Masses 1, 4 and 5 with charges 2, 3 and 1 in a 3D trap, at coupling 0.2

In the 3D continuum (ħ = 1), with no exchange symmetry imposed,
H = p₁²/2 + p₂²/8 + p₃²/10 + r₁² + 3r₂²/2 + r₃²/2 + 1.2/r₁₂ + 0.4/r₁₃ + 0.6/r₂₃.
Bound the lowest energy E.

Final and intermediate bounds are rounded outwards (lower ones down, upper ones up), with their coefficients rounded in the safe direction. Gaps come from the printed bounds.

1. No repulsion. Dropping the positive repulsion leaves independent oscillators, so E ≥ (3/2)(√2 + √3/2 + √5/5) ≥ 4.091.

2. Tangents. By convexity in r², g/r ≥ 3g/(2d) − gr²/(2d³):
d = 1.4: 1.2/r₁₂ ≥ 1.2857 − 0.438r₁₂²/2
d = 1.5: 0.4/r₁₃ ≥ 0.4 − 0.119r₁₃²/2
d = 1.3: 0.6/r₂₃ ≥ 0.6923 − 0.274r₂₃²/2
The potential is then at least 2.378 + Σ Kᵢⱼrᵢ·rⱼ/2, with K = [1.443, 0.438, 0.119; 0.438, 2.288, 0.274; 0.119, 0.274, 0.607].

3. A sum of squares. For symmetric B and the mass matrix M, Σ ‖(∇ⱼ + (Br)ⱼ)ψ‖²/(2mⱼ) ≥ 0 says that the kinetic energy plus r·BM⁻¹Br/2 is at least (3/2)Σ Bᵢᵢ/mᵢ. B = [1.19, 0.22, 0.07; 0.22, 2.97, 0.24; 0.07, 0.24, 1.69] leaves
K − BM⁻¹B = [0.01382, 0.00949, −0.00116; 0.00949, 0.022855, −0.00072; −0.00116, −0.00072, 0.01648],
which is diagonally dominant, hence nonnegative. Dropping it, E ≥ 2.378 + (3/2)(1.19 + 2.97/4 + 1.69/5) ≥ 5.783.

4. A Gaussian trial state. In exp(−r·Cr/20), ⟨pᵢ²⟩ = 0.15Cᵢᵢ, and each Cartesian component has the covariance 5C⁻¹. A component of rᵢⱼ has the variance σ² = 5(C⁻¹ᵢᵢ + C⁻¹ⱼⱼ − 2C⁻¹ᵢⱼ), and ⟨1/rᵢⱼ⟩ = √(2/π)/σ. Take C = [11, 3, 1; 3, 28, 3; 1, 3, 15], whose leading minors are 11, 299, 4376, with C⁻¹ = [411, −42, −19; −42, 164, −30; −19, −30, 299]/4376.
Kinetic energy: 0.075(11 + 28/4 + 15/5) = 1.575
Trap: (15/2)(2·411 + 3·164 + 299)/4376 ≤ 2.7646
Repulsion: √(1750.4/π)·(1.2/√659 + 0.4/√748 + 0.6/√523) ≤ 2.0680
So E ≤ 1.575 + 2.7646 + 2.0680 ≤ 6.408.

Result: 5.783 ≤ E ≤ 6.408. The gap is 27.0% of the trial energy's rise above step 1, 2.317.

Second case. With no exchange symmetry imposed,
H = p₁²/2 + p₂²/8 + p₃²/10 + r₁² + 3r₂²/2 + r₃²/2 + 3/r₁₂ + 1/r₁₃ + 1.5/r₂₃.

1. No repulsion. As in the last case.

2. Tangents. By convexity in r², g/r ≥ 3g/(2d) − gr²/(2d³):
d = 1.6: 3/r₁₂ ≥ 2.8125 − 0.733r₁₂²/2
d = 1.7: 1/r₁₃ ≥ 0.8823 − 0.204r₁₃²/2
d = 1.5: 1.5/r₂₃ ≥ 1.5 − 0.445r₂₃²/2
The potential is then at least 5.1948 + Σ Kᵢⱼrᵢ·rⱼ/2, with K = [1.063, 0.733, 0.204; 0.733, 1.822, 0.445; 0.204, 0.445, 0.351].

3. A sum of squares. B = [0.99, 0.45, 0.13; 0.45, 2.5, 0.46; 0.13, 0.46, 1.14] leaves
K − BM⁻¹B = [0.028895, −0.00571, −0.00609; −0.00571, 0.01468, −0.00588; −0.00609, −0.00588, 0.02128],
which is diagonally dominant, hence nonnegative. Dropping it, E ≥ 5.1948 + (3/2)(0.99 + 2.5/4 + 1.14/5) ≥ 7.959.

4. A Gaussian trial state. Take C = [10, 5, 1; 5, 25, 5; 1, 5, 11], whose leading minors are 10, 225, 2250, with C⁻¹ = [250, −50, 0; −50, 109, −45; 0, −45, 225]/2250.
Kinetic energy: 0.075(10 + 25/4 + 11/5) ≤ 1.3838
Trap: (15/2)(2·250 + 3·109 + 225)/2250 ≤ 3.5067
Repulsion: √(900/π)·(3/√459 + 1/√475 + 1.5/√424) ≤ 4.3797
So E ≤ 1.3838 + 3.5067 + 4.3797 ≤ 9.271.

Result: 7.959 ≤ E ≤ 9.271. The gap is 25.3% of the trial energy's rise above step 1, 5.18.